H₅⁴⁺ as a centred tetrahedron: a lower bound from the local energy of a combination of Slater functions

An electron moves around these fixed nuclei, with positions (x, y, z) in bohr:
  1: charge 1 at (0, 0, 0)
  2: charge 1 at (2.94, 0, 2.08)
  3: charge 1 at (0, 2.94, −2.08)
  4: charge 1 at (0, −2.94, −2.08)
  5: charge 1 at (−2.94, 0, 2.08)
E is the ground-state energy. In atomic units, without the constant repulsion between the nuclei, H = −∇²/2 + V, where V is the sum over the nuclei of −(charge)/(distance from the nucleus). Write Δ for ∇².
A variational calculation with many Gaussians gives E ≈ −1.6192 (computed). The task is to prove a lower bound without a basis set.

Terms that are alike share a coefficient, and are written as sums:
  Σ is over all the nuclei
  Σ_A is over nucleus 1
  Σ_B is over nuclei 2, 3, 4 and 5
  Σ_K is over the pairs (1, 2), (1, 3), (1, 4) and (1, 5), 3.6 apart
Inside a sum, a is the electron's distance from the first nucleus and b from the second. So |∇a| = 1 and Δa = 2/a, and c = ∇a·∇b is the cosine of the angle between the directions to the two nuclei. Also r² = x² + y² + z².

For a positive function P, which may have cusps but no kink across a surface, the local energy of φ = P is
  W = Hφ/φ = V − ΔP/(2P).
For any state ψ, integration by parts gives ⟨ψ|H − W|ψ⟩ = ∫|∇ψ − ψ∇φ/φ|²/2 ≥ 0, so E ≥ inf W (Barta's inequality). If P is a linear combination of fixed functions, W ≥ a given bound is one linear constraint on the coefficients for each point, so the best bound comes from linear programs, and needs no integrals. Only a few constraints are active. Adding a multiple of f to P changes W at the rate ((V − W)f − Δf/2)/P. The sum of these rates, weighted by the active constraints' Lagrange multipliers, is the rate at which the best bound starts to change, so it gives the coefficient's sign. The exception is an f that outgrows P far away, as a negative coefficient would then make P negative. Limits are for ε → 0⁺. Where W diverges, the constraint is that its leading coefficient is not negative, and the rates are those of that coefficient. The rates use the printed coefficients. Multipliers and optimized values are only computed. The multipliers add up to 1, apart from those where W diverges, and negligible ones are left out. “Proved” means that P > 0 and W ≥ the bound were verified for all configurations by interval arithmetic on boxes, with 1/r as a coordinate far away, and with each pole bounded through its coefficient. Proved bounds are rounded down, and the gaps and their percentages come from the bounds and E as printed.

Far away, W tends to −k²/2 if P falls off as exp(−kr), so the bound can only approach E if k ≤ √(−2E) ≈ 1.80. Start with equal orbitals on all the nuclei, P = Σ(exp(−1.5a)). At a nucleus, W has a pole with coefficient 1.5/P minus the charge. For one nucleus of each kind:
  nucleus 1: P ≈ 1.018, coefficient 0.473
  nucleus 2: P ≈ 1.005, coefficient 0.493
No pole is negative, and E ≥ −2.09 is proved, which leaves a gap of 0.47 to the computed E. W is lowest at (1.4, 0, 1), 1.7 from nucleus 1, which is constraint (1).

Each new term comes from a scan of simple ones, with exponents and constants sized from the variational calculation. Every candidate in turn is added, with all the coefficients roughly optimized, and is set aside if that fails or makes them very large. One of the rest is picked by how close its bound comes to the computed E, with a penalty for a long formula. The other candidates shown are sampled afterwards, favouring those that gain, but leaving out any that beat it or nearly tie. Pairs of the candidates shown are tried too, though some may be skipped. A pair is kept only if it looks clearly better than those tried that include the term picked and have no tiny coefficient. The search also tries dropping a term that it added earlier. These tries are reported only when they are adopted.

Round 1. About 50 candidates are tried for a term βf, including these:
  f = Σ_K(a exp(−1.5b)), Δf = Σ_K((2/a − 3a/b + 2.25a − 3c) exp(−1.5b)). It outgrows P far away, so β ≥ 0.
  f = Σ_A(a² exp(−1.5a)), Δf = Σ_A((6 − 9a + 2.25a²) exp(−1.5a)). It outgrows P far away, so β ≥ 0.
  f = Σ_K(exp(−0.75a − 0.75b)), Δf = Σ_K((−1.5/a − 1.5/b + 1.125 + 1.125c) exp(−0.75a − 0.75b)).
  f = Σ_B(a³ exp(−1.5a)), Δf = Σ_B((12a − 12a² + 2.25a³) exp(−1.5a)). It outgrows P far away, so β ≥ 0.
With all the coefficients optimized again:
  f | rate at (1) | best β | bound
  Σ_K(a exp(−1.5b)) | −0.92 | no gain (meaning under about 1% of what is left to gain)
  Σ_A(a² exp(−1.5a)) | 1.3 | 0.30 | −1.84
  Σ_K(exp(−0.75a − 0.75b)) | 0.54 | 4.8 | −1.76
  Σ_B(a³ exp(−1.5a)) | 2.4 | 0.16 | −1.91
Keep Σ_K(exp(−0.75a − 0.75b)), so that P = Σ(exp(−1.5a)) + β Σ_K(exp(−0.75a − 0.75b)).
With β = 5, E ≥ −1.759 is proved, which leaves a gap of 0.14.
At the optimum, the active constraint is:
  (1) (0, 0.7, 0.5), 0.86 from nucleus 1: multiplier 1

Round 2. About 50 candidates are tried for a term γf, including these:
  f = exp(−1.5√(5 + r²)), Δf = (2.25r²/(5 + r²) + 1.5r²/((5 + r²)√(5 + r²)) − 4.5/√(5 + r²)) exp(−1.5√(5 + r²)).
  f = Σ_K(ab exp(−0.75a − 0.75b)), Δf = Σ_K((2a/b + 2b/a − 3a − 3b + 2c + 1.125ab − 1.5ac − 1.5bc + 1.125abc) exp(−0.75a − 0.75b)). It outgrows P far away, so γ ≥ 0.
  f = exp(−1.5√(2 + r²)), Δf = (2.25r²/(2 + r²) + 1.5r²/((2 + r²)√(2 + r²)) − 4.5/√(2 + r²)) exp(−1.5√(2 + r²)).
  f = exp(−2√(5 + r²)), Δf = (4r²/(5 + r²) + 2r²/((5 + r²)√(5 + r²)) − 6/√(5 + r²)) exp(−2√(5 + r²)).
  f = Σ_K(exp(−0.3a − 1.2b)), Δf = Σ_K((−0.6/a − 2.4/b + 0.09(17 + 8c)) exp(−0.3a − 1.2b)).
  f = Σ_K(exp(−1.2a − 0.3b)), Δf = Σ_K((−2.4/a − 0.6/b + 0.09(17 + 8c)) exp(−1.2a − 0.3b)).
With all the coefficients optimized again:
  f | rate at (1) | best γ | bound
  exp(−1.5√(5 + r²)) | 0.0068 | 5.6 | −1.711
  Σ_K(ab exp(−0.75a − 0.75b)) | −0.14 | no gain
  exp(−1.5√(2 + r²)) | 0.036 | 1.2 | −1.731
  exp(−2√(5 + r²)) | 0.0036 | 7.8 | −1.736
  Σ_K(exp(−0.3a − 1.2b)) | −0.025 | −2.3 | −1.704
  Σ_K(exp(−1.2a − 0.3b)) | 0.079 | 3.7 | −1.706
Some of their pairs, including the one that looked best, as γf + δg:
  f | g | best γ, δ | bound
  exp(−1.5√(5 + r²)) | Σ_K(exp(−0.3a − 1.2b)) | 3.8, −1.3 | −1.688
  exp(−1.5√(5 + r²)) | exp(−1.5√(2 + r²)) | 4.1, 0.46 | −1.709
  exp(−1.5√(5 + r²)) | Σ_K(exp(−1.2a − 0.3b)) | 35, 6.5 | −1.669
  exp(−2√(5 + r²)) | Σ_K(exp(−1.2a − 0.3b)) | 8.2, 3.9 | −1.705
Keep exp(−1.5√(5 + r²)) and Σ_K(exp(−1.2a − 0.3b)), so that P = Σ(exp(−1.5a)) + β Σ_K(exp(−0.75a − 0.75b)) + γ exp(−1.5√(5 + r²)) + δ Σ_K(exp(−1.2a − 0.3b)).
With δ = 6, γ = 33 and β = 12, E ≥ −1.67 is proved, which leaves a gap of 0.051.

Round 3. So far k = 1.5. Try other values in P = Σ(exp(−ka)) + β Σ_K(exp(−0.5ka − 0.5kb)) + γ exp(−k√(5 + r²)) + δ Σ_K(exp(−0.8ka − 0.2kb)), optimizing the coefficients for each:
  k = 1.2: set aside (meaning that the optimization failed, or made a coefficient far larger)
  k = 1.4: −1.636
  k = 1.5: −1.669
  k = 1.6: −1.738
  k = 1.7: −1.836
Keep k = 1.4, so that P = Σ(exp(−1.4a)) + β Σ_K(exp(−0.7a − 0.7b)) + γ exp(−1.4√(5 + r²)) + δ Σ_K(exp(−1.12a − 0.28b)).
With δ = 5, γ = 12.5 and β = 5.5, E ≥ −1.6359 is proved, which leaves a gap of 0.017.
At the optimum, the active constraints are:
  (1) (0, 0.5, 0.3), 0.58 from nucleus 1: multiplier 0.34
  (2) (0, 0, 2.4), 2.4 from nucleus 1: multiplier 0.34
  (3) (1.5, 0, −1.1), 1.9 from nucleus 1: multiplier 0.2
  (4) (0, 2.1, −2.4), 0.90 from nucleus 3: multiplier 0.12

Round 4. About 45 candidates are tried for a term ηf, including these:
  f = Σ_K(exp(−1.4a − 0.7b)), Δf = Σ_K((−2.8/a − 1.4/b + 2.45 + 1.96c) exp(−1.4a − 0.7b)).
  f = Σ_K(ab exp(−0.7a − 0.7b)), Δf = Σ_K((2a/b + 2b/a − 1.4a(2 + c) − 1.4b(2 + c) + 2c + 0.98ab(1 + c)) exp(−0.7a − 0.7b)). It outgrows P far away, so η ≥ 0.
  f = Σ_A(a exp(−1.4a)), Δf = Σ_A((2/a − 5.6 + 1.96a) exp(−1.4a)). It outgrows P far away, so η ≥ 0.
  f = Σ_K(exp(−0.7a − 0.7b)/(a + b)), Δf = Σ_K((−1.4/(a(a + b)) − 1.4/(b(a + b)) + 0.98(1 + c)/(a + b) − 2/(a(a + b)²) − 2/(b(a + b)²) + 2.8(1 + c)/(a + b)² + 4(1 + c)/(a + b)³) exp(−0.7a − 0.7b)).
  f = Σ_K(b² exp(−1.4a)), Δf = Σ_K((6 − 2.8b²/a + 1.96b² − 5.6bc) exp(−1.4a)). It outgrows P far away, so η ≥ 0.
  f = r² exp(−1.4√(5 + r²)), Δf = (6 + 1.96r⁴/(5 + r²) + 1.4r⁴/((5 + r²)√(5 + r²)) − 9.8r²/√(5 + r²)) exp(−1.4√(5 + r²)). It outgrows P far away, so η ≥ 0.
  f = Σ_K(exp(−0.28a − 1.12b)), Δf = Σ_K((−0.56/a − 2.24/b + 0.0784(17 + 8c)) exp(−0.28a − 1.12b)).
With all the coefficients optimized again:
  f | rates at (1), (2), (3), (4) | weighted sum | best η | bound
  Σ_K(exp(−1.4a − 0.7b)) | 0.0041, −0.0051, −0.0064, −0.0015 | −0.0018 | −4.5 | −1.6288
  Σ_K(ab exp(−0.7a − 0.7b)) | −0.14, 0.18, 0.10, −0.096 | 0.022 | no gain
  Σ_A(a exp(−1.4a)) | −0.013, 0.016, 0.025, −0.022 | 0.0034 | no gain
  Σ_K(exp(−0.7a − 0.7b)/(a + b)) | −0.0020, −0.0014, −0.0021, 0.0050 | −0.00098 | −1.6 | −1.6345
  Σ_K(b² exp(−1.4a)) | 0.52, −0.079, −0.14, −0.73 | 0.034 | no gain
  r² exp(−1.4√(5 + r²)) | −0.018, 0.031, 0.014, −0.0072 | 0.0064 | 0.051 | −1.6354
  Σ_K(exp(−0.28a − 1.12b)) | −0.011, −0.0026, −0.0052, 0.070 | 0.0027 | 0.55 | −1.6350
Keep Σ_K(exp(−1.4a − 0.7b)), so that P = Σ(exp(−1.4a)) + β Σ_K(exp(−0.7a − 0.7b)) + γ exp(−1.4√(5 + r²)) + δ Σ_K(exp(−1.12a − 0.28b)) + η Σ_K(exp(−1.4a − 0.7b)).
With η = −4.5, δ = 5.5, γ = 5.5 and β = 5.33, E ≥ −1.629 is proved, which leaves a gap of 0.0098.
At the optimum, the active constraints are:
  (1) (0, 0, −2.1), 2.1 from nucleus 1: multiplier 0.55
  (2) (0, 1.4, 1), 1.7 from nucleus 1: multiplier 0.33
  (3) (2.1, 0, 2), 0.84 from nucleus 2: multiplier 0.08
  (4) (0, 0.16, 0.11), 0.19 from nucleus 1: multiplier 0.04
  (5) (ε, 0, 0), on nucleus 1: the coefficient of 1/ε in W, multiplier 0.24

Round 5. About 45 candidates are tried for a term ζf, including these:
  f = Σ_B(a exp(−1.4a)), Δf = Σ_B((2/a − 5.6 + 1.96a) exp(−1.4a)). It outgrows P far away, so ζ ≥ 0.
  f = Σ_K(exp(−0.7a − 0.7b)/(a + b)).
  f = Σ_A(exp(−2a)), Δf = Σ_A((4 − 4/a) exp(−2a)).
  f = Σ_K(exp(−1.4b)/(5 + a)), Δf = Σ_K((−2.8/(b(5 + a)) + 1.96/(5 + a) − 2/(a(5 + a)²) + 2.8c/(5 + a)² + 2/(5 + a)³) exp(−1.4b)).
  f = Σ_K((a − b) exp(−1.4a)), Δf = Σ_K((2/a − 2/b − 5.6 + 2.8b/a + 1.96a − 1.96b + 2.8c) exp(−1.4a)).
  f = exp(−2√(2 + r²)), Δf = (4r²/(2 + r²) + 2r²/((2 + r²)√(2 + r²)) − 6/√(2 + r²)) exp(−2√(2 + r²)).
  f = Σ_B(a² exp(−4a)), Δf = Σ_B((6 − 24a + 16a²) exp(−4a)).
With all the coefficients optimized again:
  f | rates at (1), (2), (3), (4), (5) | weighted sum | best ζ | bound
  Σ_B(a exp(−1.4a)) | −0.0077, −0.014, 0.11, −0.058, −0.0097 | −0.0047 | no gain
  Σ_K(exp(−0.7a − 0.7b)/(a + b)) | −0.0014, −0.0024, 0.013, −0.0035, −0.00021 | −0.00071 | −0.47 | −1.6286
  Σ_A(exp(−2a)) | −0.012, −0.016, −0.0051, 0.32, 0.10 | 0.025 | 0.12 | −1.6265
  Σ_K(exp(−1.4b)/(5 + a)) | −0.0016, −0.0013, 0.014, −0.0027, −0.00043 | −0.00040 | −1.0 | −1.6285
  Σ_K((a − b) exp(−1.4a)) | 0.19, 0.21, 0.14, −3.5, −1.0 | −0.20 | −0.015 | −1.6264
  exp(−2√(2 + r²)) | −0.0020, −0.00089, −0.0021, −0.019, −0.0062 | −0.0038 | −0.60 | −1.6271
  Σ_B(a² exp(−4a)) | −0.00048, −0.00011, 0.035, −0.000036, −0.0000030 | 0.0025 | 0.23 | −1.6285
Keep Σ_K((a − b) exp(−1.4a)), so that P = Σ(exp(−1.4a)) + β Σ_K(exp(−0.7a − 0.7b)) + γ exp(−1.4√(5 + r²)) + δ Σ_K(exp(−1.12a − 0.28b)) + η Σ_K(exp(−1.4a − 0.7b)) + ζ Σ_K((a − b) exp(−1.4a)).
With ζ = −0.015, η = −6.3, δ = 5.7, γ = 3.7 and β = 5.63, E ≥ −1.6265 is proved, which leaves a gap of 0.0073.
At the optimum, the active constraints are:
  (1) (1.3, 0, −0.9), 1.6 from nucleus 1: multiplier 0.5
  (2) (0, 0.5, −0.4), 0.64 from nucleus 1: multiplier 0.36
  (3) (0, 2.3, −1.6), 0.80 from nucleus 3: multiplier 0.14
  (4) (ε, 0, 0), on nucleus 1: the coefficient of 1/ε in W, multiplier 0.071

Round 6. About 35 candidates are tried for a term κf, including these:
  f = Σ_K(exp(−1.4b)/(5 + a)).
  f = Σ_K(ab exp(−a − b)), Δf = Σ_K((2a/b + 2b/a − 4a − 4b + 2c + 2ab − 2ac − 2bc + 2abc) exp(−a − b)).
  f = exp(−2√(5 + r²)).
  f = Σ_K(a exp(−1.4b)), Δf = Σ_K((2/a − 2.8a/b + 1.96a − 2.8c) exp(−1.4b)). It outgrows P far away, so κ ≥ 0.
  f = Σ_B(a exp(−2a)), Δf = Σ_B((2/a − 8 + 4a) exp(−2a)).
  f = Σ_K((b − a) exp(−1.4b)), Δf = Σ_K((−2/a + 2/b − 5.6 + 2.8a/b − 1.96a + 1.96b + 2.8c) exp(−1.4b)).
With all the coefficients optimized again:
  f | rates at (1), (2), (3), (4) | weighted sum | best κ | bound
  Σ_K(exp(−1.4b)/(5 + a)) | −0.0012, −0.0013, 0.015, −0.00044 | 0.0010 | 68 | −1.6234
  Σ_K(ab exp(−a − b)) | 0.014, −0.024, −0.022, −0.041 | −0.0076 | −0.86 | −1.6244
  exp(−2√(5 + r²)) | 0.00050, 0.00011, −0.00073, −0.0012 | 0.00010 | 3.7 | −1.6262
  Σ_K(a exp(−1.4b)) | −0.020, −0.018, −0.32, −0.0027 | −0.061 | no gain
  Σ_B(a exp(−2a)) | −0.0058, −0.0050, 0.12, −0.0011 | 0.012 | 0.080 | −1.6257
  Σ_K((b − a) exp(−1.4b)) | 0.0043, −0.0076, 0.40, −0.0071 | 0.055 | 0.053 | −1.6245
Keep Σ_K(exp(−1.4b)/(5 + a)), so that P = Σ(exp(−1.4a)) + β Σ_K(exp(−0.7a − 0.7b)) + γ exp(−1.4√(5 + r²)) + δ Σ_K(exp(−1.12a − 0.28b)) + η Σ_K(exp(−1.4a − 0.7b)) + ζ Σ_K((a − b) exp(−1.4a)) + κ Σ_K(exp(−1.4b)/(5 + a)).
With κ = 70, ζ = −0.5, η = −72, δ = 67.5, γ = 51 and β = 53.7, E ≥ −1.6236 is proved, which leaves a gap of 0.0044.

So far, P = Σ(exp(−1.4a)) + 53.7 Σ_K(exp(−0.7a − 0.7b)) + 51 exp(−1.4√(5 + r²)) + 67.5 Σ_K(exp(−1.12a − 0.28b)) − 72 Σ_K(exp(−1.4a − 0.7b)) − 0.5 Σ_K((a − b) exp(−1.4a)) + 70 Σ_K(exp(−1.4b)/(5 + a))
gives E ≥ −1.6236. The gap is 0.27% of the binding energy, −E.

The search went further. Those steps are left out, as each gained little or was not proved, but they did lead to a better bound. The best one proved is E ≥ −1.6233, which leaves a gap of 0.0041, and comes from
  P = Σ(exp(−1.4a)) + 41.97 Σ_K(exp(−0.7a − 0.7b)) + 41 exp(−1.4√(5 + r²)) + 52.8 Σ_K(exp(−1.12a − 0.28b)) − 56 Σ_K(exp(−1.4a − 0.7b)) − 0.38 Σ_K((a − b) exp(−1.4a)) + 50 Σ_K(exp(−1.4b)/(5 + a)) + 0.3 Σ_B(a exp(−2a)).